Delsarte–Yudin and Cohn–Woo three-point bounds for 39 particles on the sphere S³ with the Gaussian core exp(−4r²)

N = 39 classical particles lie on the unit sphere in ℝ⁴, and r is the chord between two. The energy E sums exp(−4r²) over all 741 pairs, and E₀ is its minimum.

Bounds are rounded outwards (lower ones down, upper ones up). The percentages that pairs and triples leave or close come from the printed bounds, and shares of the slack are rounded so that they add up.

With t = x·y = 1 − r²/2, a pair has f(t) = exp(8t − 8). The zonal polynomials of S³ are P₁ = t, P₂ = (4t² − 1)/3, P₃ = 2t³ − t, P₄ = (16t⁴ − 12t² + 1)/5, P₅ = (16t⁵ − 16t³ + 3t)/3, P₆ = (64t⁶ − 80t⁴ + 24t² − 1)/7, … By the addition theorem, each structure factor S_k = 1 + (2/39) Σ_pairs P_k(t) is a sum of squares. For h = Σ c_k P_k,
E = 760.5 c₀ − 19.5 h(1) + Σ_pairs (f − h) + 19.5 Σ_(k≥1) c_k S_k,
so E₀ ≥ 760.5 c₀ − 19.5 h(1) if h ≤ f and c₁, c₂, … ≥ 0.

Where should h touch f? The uniform moments are ⟨t^j⟩ = 0, 1/4, 0, 1/8, 0, 5/64, 0, … If S₁ to S_m vanished, a particle's 38 partners would have Σ t^j = 39⟨t^j⟩ − 1 = −1, 35/4, −1, 31/8, −1, 131/64, −1, … up to j = m. Rule m, the Gauss or Radau quadrature for these sums, puts w partners at each root t of a polynomial. As f's derivatives are nonnegative, its Hermite interpolant there is an h ≤ f. Each has c_k ≥ 0, and proves E₀ ≥ 19.5 Σ w f. The last column is the rule's own 1 + Σ w P_(m+1)(t), which no real configuration can make negative. All entries are calculated from the unrounded t and w.
m | polynomial | t (w) | f(t) | lower bound | S_(m+1)
1 | 38t + 1 | −1/38 (38) | 0.0002718 | 0.20 | −12
2 | (t + 1)(148t − 31) | −1 (7.41), 0.209 (30.59) | 1.125×10⁻⁷, 0.001792 | 1.06 | −12
3 | 136t² + 12t − 31 | −0.524 (18.29), 0.435 (19.71) | 5.088×10⁻⁶, 0.01092 | 4.19 | −5.7
4 | (t + 1)(186t² − 38t − 31) | −1 (2.53), −0.319 (20.23), 0.523 (15.24) | 1.125×10⁻⁷, 2.621×10⁻⁵, 0.02201 | 6.55 | −5.3
5 | 50t³ + 12t² − 21t − 2 | −0.737 (8.41), −0.092 (17.95), 0.589 (11.64) | 9.263×10⁻⁷, 0.0001604, 0.03726 | 8.510 | −2.0
6 | (t + 1)(304t³ + 6t² − 114t − 1) | −1 (0.95), −0.618 (10.23), −0.009 (16.25), 0.607 (10.57) | 1.125×10⁻⁷, 2.391×10⁻⁶, 0.0003127, 0.04311 | 8.981 | 0.32
At m = 7, 144t⁴ + 160t³ − 48t² − 60t − 1 has a root outside (−1, 1). Rule 6 has S₈ = 6.5, S₉ = −0.26, S₁₀ = −0.88, S₁₁ = 0.16, S₁₂ = 1.9. Imposing S_k ≥ 0 up to k = 22 gives 9.040.

For an explicit h of degree 5, round the nodes to −0.7, −0.7, −0.1, −0.1, 0.6, 0.6 (doubled where h is tangent). Calculated unrounded and shown to 6 decimals, f's divided differences are
order 0: 0.000001, 0.000001, 0.000151, 0.000151, 0.040762, 0.040762
order 1: 0.00001, 0.000249, 0.001206, 0.058016, 0.326098
order 2: 0.000399, 0.001595, 0.081158, 0.382973
order 3: 0.001993, 0.061203, 0.431165
order 4: 0.045546, 0.284586
order 5: 0.183877
h = 0.000001 + 0.00001(t + 0.7) + 0.000399(t + 0.7)² + 0.001993(t + 0.7)²(t + 0.1) + 0.045546(t + 0.7)²(t + 0.1)² + 0.183877(t + 0.7)²(t + 0.1)²(t − 0.6)
= −0.000016 − 0.004531t − 0.026546t² + 0.041768t³ + 0.229423t⁴ + 0.183877t⁵
= 0.022025 + 0.073815 P₁ + 0.109141 P₂ + 0.112823 P₃ + 0.071695 P₄ + 0.034477 P₅.
Here f − h = (t + 0.7)²(t + 0.1)²(t − 0.6)² f⁽⁶⁾(ξ)/720 ≥ 0, h(1) = 0.423976 and E₀ ≥ 8.48.

Could real particles follow rule 6? Call its shells A, B, C, D. The polynomials ℓ_a = Σ ℓ_ak P_k that are 1 on shell a and 0 on the others are −0.0027 − 0.2054 P₁ − 0.0243 P₂ − 0.8216 P₃, 0.3337 − 0.3632 P₁ + 1.057 P₂ + 1.7538 P₃, 0.3291 − 0.3654 P₁ − 2.0392 P₂ − 1.3447 P₃, 0.34 + 0.934 P₁ + 1.0065 P₂ + 0.4125 P₃. Sums of their products would be uniform averages, so a pair in shell c, at t, would carry 39 Σ ℓ_ak ℓ_bk P_k(t)/n_k − ℓ_a(1)δ_bc − ℓ_b(1)δ_ac triangles with the other sides a and b, where n_k = 1, 4, 9, 16 counts harmonics. The table uses the unrounded t and ℓ, and takes each triangle on one of its sides.
ab on c | Gram determinant | count
AA on A | −4 | 0.054
AB on A | −2.618 | −0.143
AC on A | −1.018 | 0.176
AD on A | −0.154 | −0.138
BB on A | −1.527 | 0.399
BC on A | −0.393 | −0.603
BD on A | −0.0001 | 10.578
CC on A | −0.0003 | 16.533
CD on A | −0.358 | 0.149
DD on A | −1.474 | −0.022
BB on B | −0.618 | −0.07
BC on B | 0.229 | 4.421
BD on B | 0.331 | 4.843
CC on B | 0.618 | 7.23
CD on B | 0.256 | 4.658
DD on B | −0.574 | 0.084
CC on C | 1 | 5.086
CD on C | 0.632 | 4.651
DD on C | 0.257 | 2.974
DD on D | 0.342 | 4.912
The count is negative for AB on A, AD on A, BC on A, DD on A and BB on B. The count is positive, although a negative determinant forbids the triangle, for AA on A, AC on A, BB on A, BD on A, CC on A, CD on A and DD on B.

For three distinct particles x, y, z let u = x·y, v = x·z, p = y·z − uv and q = (1 − u²)(1 − v²). The zonal polynomials of the azimuths about x become Q₀ = 1, Q₁ = p, Q₂ = (3p² − q)/2, Q₃ = (5p³ − 3pq)/2, Q₄ = (35p⁴ − 30p²q + 3q²)/8, Q₅ = (63p⁵ − 70p³q + 15pq²)/8, … Averaged over triples, M_k[i, j] = 37⟨u^i v^j Q_k⟩ + ⟨u^(i+j) (1 − u²)^k⟩ is positive semidefinite, by the same addition theorem, and the Gram determinant requires q ≥ p². A semidefinite program adds this up to total degree D, and interval arithmetic verifies its bound.
D | moments | nearest shells t (w) with w > 0.06, uncertified | lower bound | seconds
12 | 101 | …, −0.98 (0.5), −0.64 (9.2), −0.19 (5.4), 0.05 (12.1), 0.61 (10.3) | no gain | 1.3
14 | 146 | …, −0.63 (9.1), −0.18 (5.5), 0.05 (11.7), 0.39 (0.3), 0.61 (10.2) | 9.062 | 4.6
16 | 203 | …, −0.55 (3.9), −0.16 (7), 0.08 (10.3), 0.51 (0.4), 0.62 (9.8) | 9.109 | 15

The best of 1000 numerical descents has, numerically, 14 kinds of site, with t from −1 to 0.700. Its verified energy gives 9.109 ≤ E₀ ≤ 9.331. Pairs alone leave 3.1% of the upper bound. Triples close 0% of that at D = 12, 7.6% at D = 14 and 23.7% at D = 16, leaving 2.4%.

At D = 16 the gain over pairs (uncertified) falls to 52% without M₁, 74% without M₂, 60% without M₃ and 83% without M₄. It stays above 95% without any one of q ≥ p², M₀ and M₅. These tests don't cover the other constraints. S₁ to S₁₀ are 0, 0.0012, 0, 0.00084, 0, 0.045, 0.99, 4.7, 0.57, 0 in the relaxed optimum (where 0 means under 10⁻⁴) and 5.9×10⁻⁶, 0.0024, 0.0042, 0.0017, 0.019, 0.14, 1.4, 3.8, 0.49, 0.47 in the trial. On the trial, the certificate's slack comes from penalized triangles (55%), M₄ (10%), M₃ (8%), M₂ (7%), the S_k (6%) and smaller terms (14%).